Diamagnetism and the Landau bound combined

(a) A particle in the plane has H = Π² + V, where Π = p − A and ħ = 2m = 1. The field curl A is B = 3r + 6, and V = 3r² − 1/(2r). Enclose its lowest energy E₀ over all angular momenta.
(b) As in (a), with V = 3r² − 1/r.

Bounds are rounded outwards (lower ones down, upper ones up). Gaps and percentages come from the rounded numbers as printed.

(a) As [Π₁, Π₂] = iB, Π² − B is a square. By the diamagnetic inequality also Π² ≥ div W − W² for any radial field W, with div W = W′ + W/r. Mixing them in shares θ and 1 − θ gives H ≥ U = V + θB + (1 − θ)(div W − W²).

θ = 0 with W = 3r/2 + 1/2 has
  U = 3r² − 1/(2r) + (−9r²/4 − 3r/2 + 11/4 + 1/(2r)) = 3r²/4 − 3r/2 + 11/4
  U − 2 = 3r²/4 − 3r/2 + 3/4 = (3/4)(r − 1)² ≥ 0
so E₀ ≥ 2.

θ = 2/3 with W = 5r/2 + 3/2 has
  U = 3r² − 1/(2r) + (2/3)(3r + 6) + (1/3)(−25r²/4 − 15r/2 + 11/4 + 3/(2r)) = 11r²/12 − r/2 + 59/12
  U − 29/6 = 11r²/12 − r/2 + 1/12 = (3/4)(r − 1/3)² + r²/6 ≥ 0
so E₀ ≥ 29/6 > 4.83.

Upper bound. Take A azimuthal, of size r² + 3r. Radial states see the potential r⁴ + 6r³ + 12r² − 1/(2r). The state ψ = e^(−a²r²/2) has ⟨rⁿ⁺²⟩/⟨rⁿ⟩ = (n + 2)/(2a²) and ⟨r⟩ = √π/(2a), and kinetic energy a². So ⟨H⟩ = a² + 2/a⁴ + 9√π/(2a³) + 12/a² − √π·a/2, which has a minimum near a = 2.19, and a = 9/4 gives E₀ ≤ 81/16 + 512/6561 + 32√π/81 + 64/27 − 9√π/8 < 6.22.

So 4.83 ≤ E₀ ≤ 6.22, a gap of 18% of ⟨Π²⟩ (7.56). Numerically (uncertified) E₀ ≈ 6.177. On the same scale the lower bounds 2.00 and 4.83 miss it by 55% and 18%, and the upper by 0.57%.

(b) θ = 0 with W = r + 1 has
  U = 3r² − 1/r + (−r² − 2r + 1 + 1/r) = 2r² − 2r + 1
  U − 1/2 = 2r² − 2r + 1/2 = 2(r − 1/2)² ≥ 0
so E₀ ≥ 1/2 = 0.5.

θ = 1/2 with W = 3r/2 + 2 has
  U = 3r² − 1/r + (1/2)(3r + 6) + (1/2)(−9r²/4 − 6r − 1 + 2/r) = 15r²/8 − 3r/2 + 5/2
  U − 11/5 = 15r²/8 − 3r/2 + 3/10 = (15/8)(r − 2/5)² ≥ 0
so E₀ ≥ 11/5 = 2.2.

Upper bound. Take A azimuthal, of size r² + 3r. Radial states see the potential r⁴ + 6r³ + 12r² − 1/r. The state ψ = e^(−a²r²/2) has ⟨rⁿ⁺²⟩/⟨rⁿ⟩ = (n + 2)/(2a²) and ⟨r⟩ = √π/(2a), and kinetic energy a². So ⟨H⟩ = a² + 2/a⁴ + 9√π/(2a³) + 12/a² − √π·a, which has a minimum near a = 2.32, and a = 7/3 gives E₀ ≤ 49/9 + 162/2401 + 243√π/686 + 108/49 − 7√π/3 < 4.21.

So 2.20 ≤ E₀ ≤ 4.21, a gap of 25% of ⟨Π²⟩ (7.95). Numerically (uncertified) E₀ ≈ 4.067. On the same scale the lower bounds 0.50 and 2.20 miss it by 45% and 23%, and the upper by 1.8%.